Ranking 4 shapes of H₇⁶⁺

Shape I: Sites 1–7 are fixed in the xy plane at (0,3), (1,0), (1,2), (2,1), (3,0), (3,2) and (4,3), with x in units of 1.1 and y in units of 1.1√3.
Shape II: Sites 1–7 are fixed in the xy plane at (0,0), (0,2), (1,1), (2,0), (3,1), (4,0) and (4,2), with x in units of 1.1 and y in units of 1.1√3.
Shape III: Sites 1–7 are fixed in the xy plane at (0,3), (1,2), (3,0), (3,2), (4,1), (4,3) and (6,3), with x in units of 1.1 and y in units of 1.1√3.
Shape IV: Sites 1–7 are fixed in the xy plane at (0,1), (1,0), (2,1), (3,0), (4,1), (5,2) and (6,1), with x in units of 1.1 and y in units of 1.1√3.
Each site holds a proton. An electron in ℝ³ has H = −½Δ − Σ Zᵢ/rᵢ in atomic units, Zᵢ being the 7 charges and rᵢ its distances to them. How do I, II, III and IV rank by the ground energy E, and by E + U with the nuclear repulsion U?

Bounds are rounded outwards (lower ones down, upper ones up). Differences and the percentage come from the printed bounds.

First, each one's point group, its repulsion, and the upper bound from an atomic orbital exp(−Zᵢrᵢ) on the best site:
I (C₂v): U = 8/2.2 + 4/√14.52 + 5/4.4 + 2/√33.88 + 2/6.6 is in [6.4690, 6.4691]. Site 4 feels the potential 4/2.2 + 2/4.4 ≈ 2.27, and gives E ≤ −2.70.
II (C₂v): U = 9/2.2 + 6/√14.52 + 4/4.4 + 2/√33.88 is in [6.9181, 6.9182]. Site 3 feels the potential 4/2.2 + 2/3.81 ≈ 2.34, and gives E ≤ −2.77.
III (C₃h): U = 6/2.2 + 6/√14.52 + 3/4.4 + 3/√33.88 + 3/6.6 is in [5.9536, 5.9537]. Site 4 feels the potential 3/2.2 + 3/3.81 ≈ 2.15, and gives E ≤ −2.59.
IV (Cs): U = 10/2.2 + 4/√14.52 + 3/4.4 + 3/√33.88 + 1/6.6 is in [6.9439, 6.9440]. Site 3 feels the potential 4/2.2 + 1/3.81 + 1/4.4 ≈ 2.31, and gives E ≤ −2.73.

By Lieb's monotonicity theorem, E can't fall if none of the 21 distances shrinks.
E(IV) ≤ E(I): sending IV's sites 1–7 to I's 1, 7, 3, 6, 4, 2, 5 stretches R₁₂ from 2.2 to 4.4, R₂₃ from 2.2 to 3.81, R₂₅ from 3.81 to 4.4 and R₂₆ from 5.82 to 6.6.

Write E = −k²/2. Relative to −½Δ + k²/2, each k/rᵢ has the eigenvalue 1/n on the nth shell of Sturmians (hydrogen orbitals with exponent k) about its site. Raising these to 1/(N+1) past shell N can only strengthen the attraction, and dropping them only weaken it, so finite matrices enclose E (Birman–Schwinger). The table has these enclosures, and how many of the 6 pairs they order.
N | I | II | III | IV | by E | by E+U | time
2 | [−4.57, −1.55] | [−4.58, −1.68] | [−4.55, −1.39] | [−4.58, −1.67] | 0 | 0 | 0.2 s
4 | [−3.07, −2.35] | [−3.19, −2.57] | [−2.92, −2.14] | [−3.17, −2.49] | 0 | 0 | 0.2 s
6 | [−2.90, −2.74] | [−3.07, −2.94] | [−2.72, −2.54] | [−3.01, −2.85] | 4 | 5 | 0.3 s
9 | [−2.869, −2.841] | [−3.040, −3.019] | [−2.688, −2.658] | [−2.977, −2.952] | 6 | 6 | 1.5 s

With the best bounds above, the differences in E are IV − II in [0.042, 0.088], I − IV in [0.083, 0.136] and III − I in [0.153, 0.211]. So II < IV < I < III. The widest enclosure is 9.1% of the least difference between II and III, 0.331. Despite a smaller U, II binds the electron better than IV. The differences in E + U are I − III in [0.304, 0.363], II − I in [0.250, 0.300] and IV − II in [0.067, 0.114]. So III < I < II < IV.